The spatial extent of BrCl from energy bounds alone

BrCl has a bond of 2.17 Å, with z pointing from Br to Cl. Ĥ is the Coulomb Hamiltonian of 10 electrons (42 more are frozen) in 8 orbitals: 12σ² 5π⁴ 6π⁴ of Hartree–Fock (RHF) in cc-pVTZ, and the span of their 3 most occupied MP2 natural virtuals. Its rounded integrals define a finite-basis problem, not the continuum one. Energies are in mEh, with totals counted from E(RHF) = −3031.957 Eh. The Fock levels are 12σ −559 (54% on Cl), 5π −535 (67% on Cl), 6π −424 (66% on Br), 13σ 83 (55% on Br) and 7π 521. Percentages are uncertified weights of orbitals on atoms and, below, of vectors in excitations i → a of the RHF determinant (only the largest are listed).

ψ is the lowest of 326 ¹A₁ states (in C₂v), and A is the spatial extent, Σr² over the 10 active electrons, about the centre of nuclear charge (in a₀²). Operators are projected on these states. Enclose ⟨A⟩ in ψ from the concavity of the lowest energy of Ĥ + λA, using a sharp floor under the second level and these trial states, found anew at each λ in fixed orbitals: configuration interaction truncated by excitation rank. Bounds are rounded outwards. Widths are taken from the printed bounds; other table entries, intermediate steps and diagnostics use unrounded values.

As exceptions, the worked example's bounds on ⟨A⟩, its δ, each λ* and ratios quoted in the text come from the printed numbers. The Ritz bound U is rounded up, and Temple's L down.

Shell by shell, RHF gives 2×9.681 (12σ) + 4×9.392 (5π) + 4×9.108 (6π) ≈ 93.36. A's spectrum lies between A₋ = 69.8 and A₊ = 107.7. With ψ as a trial state, the lowest ¹A₁ level of Ĥ + λ(A − 93.4) obeys E₀(λ) ≤ E₀(0) + λ(⟨A⟩ − 93.4). So ⟨A⟩ is enclosed by a Ritz bound U ≥ E₀(0) and Temple's L = E − σ²/(β − E) ≤ E₀(±λ), where E and σ are a trial state's mean energy and spread. β is the second level (at λ = 0, 77% 6π² → 13σ²) rounded down, and is proved by an untimed Cholesky factorization after lifting the lowest state. λ is in mEh per a₀².

CISDT (127 functions) has U = −47.62. At λ = 10, L = −54.644 − 54.099²/(296 + 54.644) ≈ −63.00, so ⟨A⟩ ≥ 93.4 + (−63.00 + 47.62)/10 ≈ 91.8. At λ = −10, L = −48.839 − 44.591²/(344 + 48.839) ≈ −53.91, so ⟨A⟩ ≤ 93.4 + (−47.62 + 53.91)/10 ≈ 94.1.
λ | E | σ | β | L | ⟨A⟩
−50 | −130.55 | 34.6 | 353 | −133.04 | ≤ 95.2
−20 | −58.02 | 38.0 | 357 | −61.51 | ≤ 94.1
−10 | −48.84 | 44.6 | 344 | −53.91 | ≤ 94.1
−5 | −47.22 | 47.7 | 335 | −53.19 | ≤ 94.6
−2 | −47.22 | 49.4 | 329 | −53.72 | ≤ 96.5
0 | −47.62 | 50.5 | 324 | −54.49 | –
2 | −48.36 | 51.4 | 319 | −55.56 | ≥ 89.4
5 | −50.09 | 52.6 | 311 | −57.77 | ≥ 91.3
10 | −54.64 | 54.1 | 296 | −63.00 | ≥ 91.8
20 | −70.13 | 54.6 | 259 | −79.18 | ≥ 91.8
50 | −168.38 | 41.9 | 94 | −175.07 | ≥ 90.8

Summed over excited states, the uncertified curvature −E₀″(0) is χ = 2×1.45²/448 (84% 12σ → 13σ) + 2×1.22²/751 (61% 6π → 7π) + 2×1.14²/772 (51% 12σ² → 13σ²) + 2×5.08²/829 (85% 5π → 7π) + … ≈ 0.0817. If the uncertainty δ = U − L(0) = 6.87 and χ stayed constant, ±λ would give a width of 2δ/λ + χλ, which is least, 2.1, at λ* = √(13.74/0.0817) ≈ 13. Of the actual 2.3, rounding aside, about 53% comes from the errors of L, 38% from curvature and the rest from the error of U.

For each trial space, trying round λ in a range set by λ*, the excitation gap and A's spread, and with the width in units of 0.272, the distance from RHF's 93.365 to the uncertified true 93.093:
trial | dimension | ms each | δ | λ* | best λ tried | lower | upper | width
RHF | 1 | <0.1 | 200 | 70 | 20, −50 | 77 | 104 | 99
CISD | 43 | 0.3 | 11 | 16 | 10, −20 | 91.5 | 94.8 | 12
CISDT | 127 | 0.7 | 6.9 | 13 | ±10 | 91.8 | 94.1 | 8.5
CISDTQ | 249 | 3 | 0.27 | 2.6 | ±2 | 92.88 | 93.32 | 1.6
CISDTQ5 | 308 | 4 | 0.024 | 0.77 | ±1 | 93.02 | 93.16 | 0.51

From CISDT to CISDTQ5, δ shrinks 290-fold and the width 16-fold. The RHF value, 93.365, is first excluded by CISDTQ, and CISDTQ5 proves that correlation in this space lowers ⟨A⟩ by 0.20 to 0.35 a₀². Of the uncertified shift, −0.272, changes of occupation (chiefly 12σ −0.048, 5π −0.010, 6π −0.021, 13σ +0.049 and 7π +0.029) supply −0.065. The other −0.207 is off-diagonal, A_pq times the density matrix, with its largest term from 5π–7π (4×2.66×(−0.0174) ≈ −0.19).

Varying Br–Cl, with new orbitals, CISDTQ5 gives:
Br–Cl | RHF value | β − U | δ | λ | lower | upper
1.90 Å | 82.61 | 542 | 0.019 | ±1 | 82.34 | 82.45
2.17 Å | 93.36 | 373 | 0.024 | ±1 | 93.02 | 93.16
2.50 Å | 108.38 | 203 | 0.043 | ±1 | 107.92 | 108.13
2.90 Å | 129.83 | 89 | 0.13 | ±1 | 129.05 | 129.45

So ⟨A⟩ rises at each step from 1.90 Å to 2.90 Å.